18 spin-polarized electrons on Haldane's sphere at 2l = 27 with Coulomb repulsion in the n = 1 level

N = 18 spin-polarized electrons share the 28 orbitals of one Landau level on a sphere, a finite shell with l = 27/2. That is the value 2l = (5/3) N − 3 of the Read–Rezayi ν = 3/5 state. With n_m the number of pairs of angular momentum 2l − m (m odd), and Haldane's pseudopotentials V_m as coefficients,
H = 0.4585 n₁ + 0.3577 n₃ + 0.2684 n₅ + 0.2282 n₇ + 0.2043 n₉ + 0.1882 n₁₁ + 0.1768 n₁₃ + 0.1684 n₁₅ + 0.1621 n₁₇ + 0.1574 n₁₉ + 0.154 n₂₁ + 0.1516 n₂₃ + 0.1501 n₂₅ + 0.1495 n₂₇.
These are the rounded values for 1/r (in units of e²/εℓ) in the n = 1 Landau level, with r the chord in magnetic lengths ℓ and radius √(25/2). There is no neutralizing background. Bound the ground-state energy E.

Bounds are rounded outwards (lower ones down, upper ones up), and the certificate's constant down. Gaps come from the printed numbers.

The 14 numbers n_m ≥ 0 sum to 153. Spread evenly over the pair states they give 39.147, the mean energy of all 1.3×10⁷ states. The occupations 0011111111100000011111111100 of the L_z orbitals give E ≤ 38.356. An unrestricted determinant (0.4 s) gives E ≤ 38.304. The best vector in 246,448 occupation states (95 s) gives E ≤ 38.156. Gaps to the best upper bound are given as shares of the 0.991 gained below that mean.

Minimizing ⟨H⟩ over mean n_m, under conditions that every state obeys, bounds E from below. The rank-k density multipole has the square G_k = 18 + 2 Σ R_k(m) n_m ≥ 0, where the 6j symbol in R_k(m) = 28(−1)^m{27/2 27/2 27−m; 27/2 27/2 k} makes it a polynomial in x = (27 − m)(28 − m)/391.5 − 1: R₁ = x, R₂ = (783 x² + 2 x − 261)/520. The ten holes form h_m = n_m − (2/7) w_m ≥ 0 pairs in a channel of w_m states, so n₁ ≥ 106/7, n₃ ≥ 14, n₅ ≥ 90/7 and so on.
With G₁ alone, the minimum 32.498 has n₇ = 675/13 and n₉ ≈ 101.08, where R₁ ≈ 0.073, −0.126 and G₁ = 0. Dually, with rounded multipliers, every V_m ≥ 0.2194 + 0.1200 R₁, and Σ R_k n_m ≥ −9, so E ≥ 153·0.2194 − 9·0.1200 ≥ 32.488.
With G₁ and G₂ alone, the minimum 35.605 has n₅ ≈ 90.04, n₇ ≈ 25.75 and n₂₇ ≈ 37.21, where R₂ ≈ −0.372, −0.494, 1.000 and G₁ = G₂ = 0. Dually, again with rounded multipliers, every V_m ≥ 0.2449 + 0.1518 R₁ + 0.0563 R₂, so E ≥ 153·0.2449 − 9·0.2081 ≥ 35.596.
With G₁, …, G₃ alone, the minimum 37.496 has n₁ ≈ 16.61, n₅ ≈ 71.11, n₁₅ ≈ 33.75 and n₁₇ ≈ 31.53, where R₃ ≈ 0.072, −0.384, 0.363, 0.154 and G₁ = G₂ = G₃ = 0.
With G₁, …, G₄ alone, the minimum 37.626 has n₁ ≈ 18.75, n₅ ≈ 63.74, n₁₃ ≈ 28.88, n₁₅ ≈ 31.40 and n₂₇ ≈ 10.24, where R₄ ≈ −0.235, 0.071, −0.223, −0.410, 1.000 and G₁ = G₂ = G₃ = G₄ = 0.
Each row gives the bound, and the multipole that its minimum violates most, both from unrounded n_m.
conditions | E ≥ | gap | worst multipole | time
G_k, k ≤ 1 | 32.498 | 571% | G₂ = −130 | <1 ms
G_k, k ≤ 2 | 35.605 | 257% | G₃ = −132 | <1 ms
G_k, k ≤ 3 | 37.496 | 67% | G₇ = −53 | 1 ms
G_k, k ≤ 4 | 37.626 | 53% | G₇ = −70 | 2 ms
G_k, k ≤ 5 | 37.626 | 53% | G₇ = −70 | 2 ms
G_k, k ≤ 6 | 37.626 | 53% | G₇ = −70 | 2 ms
G_k, k ≤ 8 | 37.775 | 38% | G₉ = −34 | 3 ms
G_k, k ≤ 10 | 37.849 | 31% | G₁₃ = −27 | 4 ms
G_k, k ≤ 12 | 37.849 | 31% | G₁₃ = −27 | 4 ms
G_k, k ≤ 16 | 37.894 | 26% | G₂₅ = −5.2 | 9 ms
G_k, k ≤ 20 | 37.895 | 26% | G₂₅ = −3.9 | 20 ms
G_k, k ≤ 27 | 37.896 | 26% | all ≥ 0 | 20 ms
all G_k, holes | 37.944 | 21% | all ≥ 0 | 20 ms
Onsager's choice, subtracting the potential's own multipole expansion, gives 36.709 (gap 146%).

A rounded certificate for the full linear program subtracts
0.0938 G₁ + 0.0478 G₂ + 0.017 G₃ + 0.0021 G₇ + 0.0019 G₁₄ + 0.0025 G₁₅ + 0.0017 G₁₆ + 0.0124 h₃ + 0.0001 h₉ + 0.0016 h₂₁ + 0.0063 h₂₃ + 0.0114 h₂₅ + 0.0112 h₂₇
from H, leaving the constant −2.786115 and pair energies ≥ 0.266155. So E ≥ 153·0.266155 − 2.786115 ≥ 37.935. The best trial state's excess of 0.221 over that sits, by unrounded values, in h₃ (32%), G₃ (23%), G₂ (12%), G₇ (8%), G₁₅ (5%) and G₁₄ (4%), with the other 16% in smaller terms. The unrounded certificate, which isn't printed, proves the stronger 37.944.

For cubic O, O†O + OO† has no three-body part, so it constrains the n_m too. Its positivity for O = a†a†a† (T1: 36 blocks up to 5×5, 50 ms) gives 37.946 (gap 21%). Adding O = a†a†a (T2: 40 blocks up to 14×14, 0.2 s) gives 38.084 (gap 7.3%). In all, 38.084 ≤ E ≤ 38.156, with the lower bound from the run with T2, whose own certificate isn't printed.

The mean n_m for m ≤ 19 at each optimum, and the structure factor from all the unrounded n_m (uncertified):
m | x | spread evenly | linear program | + T1, T2 | best trial
1 | 0.79 | 21.45 | 17.16 | 17.94 | 16.83
3 | 0.53 | 19.83 | 14.00 | 16.14 | 19.68
5 | 0.29 | 18.21 | 31.48 | 24.05 | 21.87
7 | 0.07 | 16.60 | 17.32 | 18.76 | 17.41
9 | −0.13 | 14.98 | 10.57 | 14.82 | 14.46
11 | −0.31 | 13.36 | 11.69 | 12.17 | 12.86
13 | −0.46 | 11.74 | 10.05 | 10.72 | 11.75
15 | −0.60 | 10.12 | 8.90 | 9.96 | 10.54
17 | −0.72 | 8.50 | 13.18 | 9.09 | 8.98
19 | −0.82 | 6.88 | 10.66 | 7.56 | 7.23
G_k/18 for k = 1, …, 12, linear program: 0, 0, 0, 0.32, 1.76, 0.35, 0, 0.13, 0.24, 1.23, 0.83, 0.55.
+ T1, T2: 0.00, 0.03, 0.10, 0.73, 0.94, 0.37, 0.24, 0.31, 0.49, 0.65, 0.66, 0.54.
Best trial: 0.00, 0.03, 0.16, 0.48, 0.82, 0.63, 0.46, 0.44, 0.49, 0.52, 0.49, 0.42.

Adding ⟨H⟩ ≤ 38.156 and extremizing each quantity proves that every ground state has 15.14 ≤ ⟨n₁⟩ ≤ 20.06, 14.00 ≤ ⟨n₃⟩ ≤ 22.98, 2.52 ≤ ⟨G₅⟩ ≤ 24.85 and G₁ ≤ 0.761. As L(L + 1) = 195.75 G₁, its angular momentum is L ≤ 11, out of a possible 90.